Is there a complete gap above band 2 of a rectangular lattice with plane group p2mg?

An atom in the infinite continuum has H = −∇² + V with

V = −0.8 cos y + sin x sin y + 0.6 cos 2y.

The coordinates are the phases bᵢ·r of the cell's reciprocal basis, so ∇² = ∂x² + 0.5∂y², with energies in units of ħ²b₁²/2m. Reciprocal vectors G = (h, j) have integer entries, and |G|² = h² + 0.5j². Bound Δ = min E₃(k) − max E₂(k), over the whole Brillouin zone of the primitive cell.

Bounds are rounded outwards (lower ones down, upper ones up), and squared distances are rounded up. Percentages and bounds on Δ come from the printed numbers, unless marked “before rounding” or “by slope”.

Term by term V ≥ −(0.8×1 + 1×1 + 0.6×1) = −2.4, and subdividing the cell proves V ≥ v = −1.7. Treated as separate oscillators (uncertified), the wells give Δ ≈ 1.4.

well at (in units of π) | per primitive cell | V | curvatures κ | quanta √(2κ) | lowest level
(3/2, 0.43) | 2 | −1.69 | 0.972, 1.65 | 1.39, 1.82 | −0.09

Symmetry and time reversal leave 1/4 of the zone, a quadrilateral with corners Γ = (0, 0), Y = (0, 1/2), X = (1/2, 0) and S = (1/2, 1/2), where |k|² ≤ 3/8. Plane waves up to a cutoff give upper bounds. On the rest H(k) ≥ d(G) = (|G| − |k|max)² − 1.7. If every d exceeds 0.8, subtracting Σ V|G⟩⟨G|V/(d − 0.8) over them (Schur) gives a lower matrix, whose levels below 0.8 are lower bounds at every k. Where a coarse search puts the edges, the two matrices give:

G² up to | waves | least d | E₂ at Γ | E₃ at (2/5, 1/2)
2 | 11 | (√3 − 0.612)² − 1.7 ≈ −0.4 | ≤ −0.151, no lower bound | ≤ 0.416, no lower bound
5.5 | 27 | (√6 − 0.612)² − 1.7 ≈ 1.7 | [−0.2456, −0.2363] | [0.338, 0.376]
11 | 51 | (√12 − 0.612)² − 1.7 ≈ 6.4 | [−0.238372, −0.238280] | [0.36632, 0.36645]
22 | 101 | (√24 − 0.612)² − 1.7 ≈ 16.7 | [−0.238325, −0.238324] | [0.366365, 0.366366]

With 101 waves, the symmetry points and corners show that Δ ≤ 0.382 + 0.239 = 0.621:

k | levels for V = 0 | lower bands, roughly | E₂ | E₃
Γ | 0, 1/2 (×2) | −0.49 | [−0.239, −0.238] | [0.645, 0.646]
Y | 1/8 (×2), 9/8 (×6) | −0.48 | [−0.262, −0.261] | [0.657, 0.658]
X | 1/4 (×2), 3/4 (×4) | −0.34 | [−0.341, −0.340] | [0.418, 0.419]
S | 3/8 (×4) | −0.34 | [−0.338, −0.337] | [0.381, 0.382]

In between, use that H(k) − |k|² is affine in k. Cut the domain into six cells and freeze the two lowest states of each centre. Their top Ritz value is at least E₂ and convex in k, so the corners prove E₂ ≤ −0.178:

corners | top Ritz value there
Γ, Y, (1/4, 1/4) | −0.178, −0.209, −0.225
Γ, (1/4, 0), (1/4, 1/4) | −0.196, −0.238, −0.229
(1/4, 0), X, (1/4, 1/4) | −0.239, −0.287, −0.229
(1/4, 1/4), Y, (1/4, 1/2) | −0.229, −0.224, −0.254
(1/4, 1/4), (1/4, 1/2), S | −0.236, −0.253, −0.283
(1/4, 1/4), X, S | −0.215, −0.281, −0.278

For E₃, cut the domain afresh, and in each cell add to the lower matrix a large multiple of the projector on the centre's two lowest states. That has rank two, so the least eigenvalue μ is still at most E₃. For any point c, μ − |k − c|² is concave in k, so its least value at the corners bounds the whole cell. With rounded entries this gives E₃ ≥ 0.317:

corners | μ there | c | squared distance to c | least difference
Γ, Y, (1/4, 1/4) | 0.595, 0.644, 0.405 | (1/4, 1/4) | 0.094, 0.094, 0 | 0.405
Γ, (1/4, 0), (1/4, 1/4) | 0.607, 0.435, 0.427 | (0.25, 0.16) | 0.076, 0.013, 0.005 | 0.422
(1/4, 0), X, (1/4, 1/4) | 0.434, 0.369, 0.412 | (0.43, 0.07) | 0.035, 0.008, 0.049 | 0.361
(1/4, 1/4), Y, (1/4, 1/2) | 0.418, 0.626, 0.419 | (0.25, 0.37) | 0.008, 0.071, 0.009 | 0.410
(1/4, 1/4), (1/4, 1/2), S | 0.423, 0.415, 0.330 | S | 0.094, 0.063, 0 | 0.329
(1/4, 1/4), X, S | 0.391, 0.373, 0.332 | (0.5, 0.33) | 0.066, 0.055, 0.015 | 0.317

Conversely, E₂ ≥ −0.2383249 at Γ and E₃ ≤ 0.3658615 at about (0.415, 0.500), found by the bisection below, so Δ ≤ 0.6041864. The slack is the distance to that, as a share of its size. Now bisect the worst cell repeatedly, each half keeping its parent's bound if that is better. Here the corner values and distances aren't rounded. For comparison, the last column uses only that √(E + 1.7) has slope at most 1 in k, with at least as many cells.

cells | max E₂ ≤ | min E₃ ≥ | Δ ≥ | slack | time | Δ ≥, by slope
2 + 2 | −0.054 | 0.214 | 0.268 | 56% | 20 ms | −1.217
6 + 6 | −0.178 | 0.318 | 0.496 | 18% | 82 ms | −0.404
24 + 24 | −0.2341 | 0.3652 | 0.5993 | 0.81% | 0.4 s | 0.125
100 + 100 | −0.2383152 | 0.3658613 | 0.6041765 | 0.0016% | 1.5 s | 0.390

So 0.6041765 ≤ Δ ≤ 0.6041864, and the gap is complete. Before rounding, the cutoff's uncertainty in the two levels behind the upper bound makes up under 1% of this interval. Discarding the cells whose bounds rule them out puts the maximum within 0.016 of Γ and the minimum within 0.002 of (0.415, 0.5), up to symmetry, so the gap is indirect. The symmetry points and corners alone overestimate Δ by at least 0.381 + 0.238 − 0.6042 = 0.0148. The oscillator estimate is about 2.3 times the gap.

The same proof at other depths gives:

V scaled by | max E₂ | min E₃ | Δ
0.25 | [0.405, 0.406] | [0.425, 0.429] | [0.019, 0.024]
0.5 | [0.214, 0.215] | [0.444, 0.446] | [0.229, 0.232]
0.75 | [−0.001, 0.003] | [0.421, 0.423] | [0.418, 0.424]
1 | [−0.2383249, −0.2383152] | [0.3658613, 0.3658615] | [0.6041765, 0.6041864]